A local energy with a node for a three-term power-law potential in two dimensions

(a) A particle in two dimensions has H = −∇² + V with V = r³ + 2r² − 2/r (ħ²/2m = 1). E₀ < E₁ < … are its levels with angular momentum ℓ = 1. Bound the excited level E₁.
(b) As in (a), with V = 2r³ + 2r² − 2/r.
(c) As in (a), with V = 4r³ + 2r² − 2/r.

Bounds are rounded outwards (lower ones down, upper ones up). Gaps and percentages come from the rounded numbers as printed.

(a) Writing ψ = re^(iθ)f(r) makes f a radial function in 4 dimensions, with ∇²f = f″ + 3f′/r and weight r³.

Let ξ = P exp(−∫W dr) have one node. States that vanish at ξ's node form a subspace of codimension one, on which Barta's argument works on each side, so E₁ ≥ inf U with U = Hξ/ξ = V + div W − W² + (2WP′ − ∇²P)/P and div W = W′ + 3W/r. W is chosen to cancel the pole, and primes mean d/dr.

Take P = r − 9/10 and W = 50r/27. Then
  2WP′ − ∇²P = 100r/27 − 3/r = (100/27 + 10/(3r))(r − 9/10)
  V + div W − W² = r³ − 1042r²/729 + 200/27 − 2/r
  U = r³ − 1042r²/729 + 100/9 + 4/(3r)
  r(U − 71/6) = r⁴ − 1042r³/729 − 13r/18 + 4/3 = (r − 6/5)²(r² + 3538r/3645 + 5404/6075) + 101r/6750 + 884/16875 ≥ 0
so E₁ ≥ 71/6 > 11.83.

Upper bound. The eigenvalues of H on any two-dimensional subspace, its Ritz values, lie above E₀ and E₁ in turn. Take φ = r² e^(−4r) and the orthogonal χ = (r − 1)φ. Matrix elements are taken as (g, Hh) = ∫(g′h′ + Vgh). Averaging over the normalized φ², ⟨rⁿ⁺¹⟩/⟨rⁿ⟩ = (n + 8)/8, so ⟨1/r²⟩ = 32/21, ⟨1/r⟩ = 8/7, ⟨r⟩ = 1, ⟨r²⟩ = 9/8, ⟨r³⟩ = 45/32, ⟨r⁴⟩ = 495/256 and ⟨r⁵⟩ = 1485/512. Then
  (φ, Hφ) = ⟨r³ + 2r² + 16 − 18/r + 4/r²⟩ = 45/32 + 9/4 + 16 − 144/7 + 128/21 = 3481/672
  (φ, Hχ) = ⟨r⁴ + r³ − 2r² + 16r − 38 + 24/r − 4/r²⟩ = 495/256 + 45/32 − 9/4 + 16 − 38 + 192/7 − 128/21 = 325/768
  (χ, Hχ) = ⟨r⁵ − 3r³ + 18r² − 58r + 69 − 30/r + 4/r²⟩ = 1485/512 − 135/32 + 81/4 − 58 + 69 − 240/7 + 128/21 = 18721/10752
  ‖χ‖² = ⟨r² − 2r + 1⟩ = 9/8 − 2 + 1 = 1/8
The Ritz values solve (E − 3481/672)(E − 18721/1344) = 105625/73728, so E₀ ≤ 1223/128 − √((11759/2688)² + 105625/73728) < 5.02 and E₁ ≤ 1223/128 + √((11759/2688)² + 105625/73728) < 14.10.

So 11.83 ≤ E₁ ≤ 14.10, a gap of 27% of the spacing E₁ − E₀ (8.45). Numerically (uncertified) E₁ ≈ 13.035. On the same scale the lower bound misses it by 14%, and the upper by 13%.

(b) Take P = r − 4/5 and W = 75r/32. Then
  2WP′ − ∇²P = 75r/16 − 3/r = (75/16 + 15/(4r))(r − 4/5)
  V + div W − W² = 2r³ − 3577r²/1024 + 75/8 − 2/r
  U = 2r³ − 3577r²/1024 + 225/16 + 7/(4r)
  r(U − 69/5) = 2r⁴ − 3577r³/1024 + 21r/80 + 7/4 = r(r − 4/3)²(2r + 5653/3072) + (173/128)(r − 9/8)² + 2219r/69120 + 323/8192 ≥ 0
so E₁ ≥ 69/5 = 13.8.

Upper bound. Take φ = r² e^(−9r/2) and the orthogonal χ = (r − 8/9)φ. Averaging over the normalized φ², ⟨rⁿ⁺¹⟩/⟨rⁿ⟩ = (n + 8)/9, so ⟨1/r²⟩ = 27/14, ⟨1/r⟩ = 9/7, ⟨r⟩ = 8/9, ⟨r²⟩ = 8/9, ⟨r³⟩ = 80/81, ⟨r⁴⟩ = 880/729 and ⟨r⁵⟩ = 3520/2187. Then
  (φ, Hφ) = ⟨2r³ + 2r² + 81/4 − 20/r + 4/r²⟩ = 160/81 + 16/9 + 81/4 − 180/7 + 54/7 = 1945/324
  (φ, Hχ) = ⟨2r⁴ + 2r³/9 − 16r²/9 + 81r/4 − 85/2 + 214/(9r) − 32/(9r²)⟩ = 1760/729 + 160/729 − 128/81 + 18 − 85/2 + 214/7 − 48/7 = 911/3402
  (χ, Hχ) = ⟨2r⁵ − 14r⁴/9 − 160r³/81 + 7073r²/324 − 65r + 617/9 − 2144/(81r) + 256/(81r²)⟩ = 7040/2187 − 12320/6561 − 12800/6561 + 14146/729 − 520/9 + 617/9 − 2144/63 + 128/21 = 75149/45927
  ‖χ‖² = ⟨r² − 16r/9 + 64/81⟩ = 8/9 − 128/81 + 64/81 = 8/81
The Ritz values solve (E − 1945/324)(E − 75149/4536) = 829921/1143072, so E₀ ≤ 102379/9072 − √((15973/3024)² + 829921/1143072) < 5.94 and E₁ ≤ 102379/9072 + √((15973/3024)² + 829921/1143072) < 16.64.

So 13.80 ≤ E₁ ≤ 16.64, a gap of 28% of the spacing E₁ − E₀ (10.1). Numerically (uncertified) E₁ ≈ 15.501. On the same scale the lower bound misses it by 17%, and the upper by 11%.

(c) Take P = r − 3/4 and W = 8r/3. Then
  2WP′ − ∇²P = 16r/3 − 3/r = (16/3 + 4/r)(r − 3/4)
  V + div W − W² = 4r³ − 46r²/9 + 32/3 − 2/r
  U = 4r³ − 46r²/9 + 16 + 2/r
  r(U − 50/3) = 4r⁴ − 46r³/9 − 2r/3 + 2 = (r − 1)²(4r² + 26r/9 + 16/9) + 2/9 ≥ 0
so E₁ ≥ 50/3 > 16.6.

Upper bound. Take φ = r² e^(−5r) and the orthogonal χ = (r − 4/5)φ. Averaging over the normalized φ², ⟨rⁿ⁺¹⟩/⟨rⁿ⟩ = (n + 8)/10, so ⟨1/r²⟩ = 50/21, ⟨1/r⟩ = 10/7, ⟨r⟩ = 4/5, ⟨r²⟩ = 18/25, ⟨r³⟩ = 18/25, ⟨r⁴⟩ = 99/125 and ⟨r⁵⟩ = 594/625. Then
  (φ, Hφ) = ⟨4r³ + 2r² + 25 − 22/r + 4/r²⟩ = 72/25 + 36/25 + 25 − 220/7 + 200/21 = 3893/525
  (φ, Hχ) = ⟨4r⁴ − 6r³/5 − 8r²/5 + 25r − 47 + 118/(5r) − 16/(5r²)⟩ = 396/125 − 108/125 − 144/125 + 20 − 47 + 236/7 − 160/21 = 649/2625
  (χ, Hχ) = ⟨4r⁵ − 22r⁴/5 − 16r³/25 + 657r²/25 − 72r + 341/5 − 592/(25r) + 64/(25r²)⟩ = 2376/625 − 2178/625 − 288/625 + 11826/625 − 288/5 + 341/5 − 1184/35 + 128/21 = 3083/1875
  ‖χ‖² = ⟨r² − 8r/5 + 16/25⟩ = 18/25 − 32/25 + 16/25 = 2/25
The Ritz values solve (E − 3893/525)(E − 3083/150) = 421201/551250, so E₀ ≤ 9789/700 − √((2759/420)² + 421201/551250) < 7.4 and E₁ ≤ 9789/700 + √((2759/420)² + 421201/551250) < 20.7.

So 16.6 ≤ E₁ ≤ 20.7, a gap of 33% of the spacing E₁ − E₀ (12.4). Numerically (uncertified) E₁ ≈ 19.17. On the same scale the lower bound misses it by 21%, and the upper by 12%.